The saturation field of the Hubbard model on the kagome bilayer

Spin-½ electrons move on an infinite two-dimensional lattice with sites A, B, C, D, E and F in each cell. Each cell's bonds, with the far end's cell offset in brackets, are of two types:
  α: A–B, A–C, B–C, D–E, D–F, E–F, B–A(1,0), E–D(1,0), C–A(0,1), F–D(0,1), B–C(1,−1), E–F(1,−1)
  β (between the layers): A–D, B–E, C–F
Each site has five bonds.

  H = −Σ_bonds t T_ij + Σ_sites U d_i,

with T_ij = Σ_σ (c†_iσ c_jσ + h.c.), n_i = n_i↑ + n_i↓ and d_i = n_i↑ n_i↓. Here t = 1 and U = 4. There is n = 1 electron per site. A field adds −ω times the total Sᶻ. What is the least ω = ω_c at which the state with all spins up is a ground state?

Bounds are rounded outwards (lower ones down, upper ones up), and Lanczos's values of Δ up. Percentages come from the printed bounds.

A lower bound on ω_c. The polarized state cannot hop, and is an eigenstate of H with energy 0 per site. If one flipped spin changes H by Δ, a dilute gas of them wins for ω < −Δ. Apply −S⁻_A − S⁻_B + 2 S⁻_C + S⁻_D + S⁻_E − 2 S⁻_F, summed over the cells R with phase exp(ik·R) at k = (0, 0). Lanczos's recursion from this state has the diagonal elements 0, 4, 4, 4, 4 and squared couplings 16, 19.5, 218/13, ≈11.895. Numbers marked ≈ are rounded from exact fractions, which the later steps use. Two vectors give Δ = 2 − √(4 + 16) ≤ −2.4721, and further ones −3.3785, −3.7525 and −3.8670.
A larger basis has every configuration, up to translation, that H reaches in a few steps from a flip within one site. At k = (0, 0) the proved bounds are:
steps | configurations | ω_c is at least
1 | 36 | 2.5712
2 | 108 | 3.4917
3 | 240 | 3.8126
4 | 432 | 3.9611
5 | 672 | 4.0232
The flip can also fall apart. A hole at k = (0, 0) changes H by at most −3.0000, and a distant down electron at k = (0, 0) by at most −1.0000, so ω_c ≥ 4, which is no better.

An upper bound. Spread the terms of one cell of H − ωSᶻ − μ Σ n_i over equivalent places in a cluster operator h, or in several (I, II, …). The whole is then a positive sum of symmetric copies of these, so if all spins up is lowest in each, it is an exact ground state. The table has the least ω for which this was proved, with each type of term's total shared equally and with the shares optimized. In equal sharing, each of several clusters counts once for every symmetric copy that it has per cell. All sites are equivalent. Sites are named by position, so B10 is site B of cell (1,0).
row | sites | bonds | equal weights | optimized | excess over 4.0232 | seconds
(a) | A00 D00; A00 B00 | 1β; 1α | 8.199 | 8.199 | 104% | <0.1
(b) | A00 B00 D00 | 1α 1β | 10.443 | 7.595 | 89% | 0.1
(c) | A00 B00 D00 E00 | 2α 2β | 7.407 | 7.407 | 84% | <0.1
(d) | A00 B00 C00 D00 | 3α 1β | 6.541 | 5.381 | 34% | 0.2
(e) | A00 B00 C00 D00 E00 | 4α 2β | 6.245 | 5.198 | 29% | 0.3
(f) | A01 B01 C01 E01 C10 | 4α 1β | 7.778 | 5.319 | 32% | 0.5
(g) | A00 B00 C00 D00 E00 F00 | 6α 3β | 5.069 | 5.069 | 26% | 0.6
(h) | A01 B01 C01 E01 C10 A11 | 6α 1β | 7.686 | 5.069 | 26% | 0.8
(i) | A00 B00 C00 D00 E00 F00 A01 | 7α 3β | 5.927 | 5.025 | 25% | 3
(j) | A01 B01 C01 D01 E01 C10 A11 | 7α 2β | 6.920 | 4.968 | 23% | 3

Row (a), with sites numbered from 1 as listed, has bonds β 12 in I and α 12 in II. At ω = 8.2 and μ = 0.914, take
  h on I = −3 T_12 + 4.8(d_1 + d_2)/2 − 1.097(n_1 + n_2)/2 − 9.84(Sᶻ_1 + Sᶻ_2)/2.
  h on II = −12 T_12 + 19.2(d_1 + d_2)/2 − 4.387(n_1 + n_2)/2 − 39.36(Sᶻ_1 + Sᶻ_2)/2.
All spins up has −6.017 and −24.067. With Sᶻ lower by ½, 1, 3/2, … the lowest levels exceed that by about 0.009, 0.001, 4.93, 9.84 on I; 0.03, 0.005, 19.71, 39.36 on II. So ω_c ≤ 8.2. The table's 8.199 has a separate certificate, not shown, with less rounded coefficients.

Row (b) has bonds α 12, β 13. At ω = 7.6 and μ = 2, take
  h = −12 T_12 − 3 T_13 + 16.337 d_1 + 10.012 d_2 − 2.349 d_3 − 8.168 n_1 − 5.006 n_2 + 1.174 n_3 − 22.794 Sᶻ_1 − 18.547 Sᶻ_2 − 4.259 Sᶻ_3.
All spins up has −34.8. The levels exceed that by about 0.005, 0.01, 2.34, 5.97, 29.50, 45.60. So ω_c ≤ 7.6. The table's 7.595 has a separate certificate.

Row (e) has bonds α 12 13 23 45, β 14 25. At ω = 5.2 and μ = 1.367, take
  h = −4.08 T_12 − 7.908(T_13 + T_23)/2 − 0.012 T_45 − 3(T_14 + T_25)/2 + 17.61(d_1 + d_2)/2 + 5.361 d_3 + 1.029(d_4 + d_5)/2 − 5.808(n_1 + n_2)/2 − 1.121 n_3 − 1.273(n_4 + n_5)/2 − 19.55(Sᶻ_1 + Sᶻ_2)/2 − 8.022 Sᶻ_3 − 3.628(Sᶻ_4 + Sᶻ_5)/2.
All spins up has −23.802. The levels exceed that by about 0.002, 0.003, 0.004, 0.38, 1.44, 2.69, 5.26, 13.50, 23.73, 31.20. So ω_c ≤ 5.2. The table's 5.198 has a separate certificate.

Row (g) has bonds α 12 13 23 45 46 56, β 14 25 36. At ω = 5.07 and μ = 1.213, take
  h = −12(T_12 + T_13 + T_23 + T_45 + T_46 + T_56)/6 − 3(T_14 + T_25 + T_36)/3 + 24(d_1 + d_2 + d_3 + d_4 + d_5 + d_6)/6 − 7.278(n_1 + n_2 + n_3 + n_4 + n_5 + n_6)/6 − 30.42(Sᶻ_1 + Sᶻ_2 + Sᶻ_3 + Sᶻ_4 + Sᶻ_5 + Sᶻ_6)/6.
All spins up has −22.488. The levels exceed that by about 0.32, 0.001, 0.008, 0.90, 2.17, 3.77, 7.24, 11.04, 15.22, 20.28, 25.67, 30.42. So ω_c ≤ 5.07. The table's 5.069 has a separate certificate.

Row (j) is best, and equal weights reach only 5.069. Result: 4.0232 ≤ ω_c ≤ 4.968. So no larger complex can lie more than 0.9448 per flip below the best of the trial states. The upper bound comes from row (j), by a separate certificate that is not shown.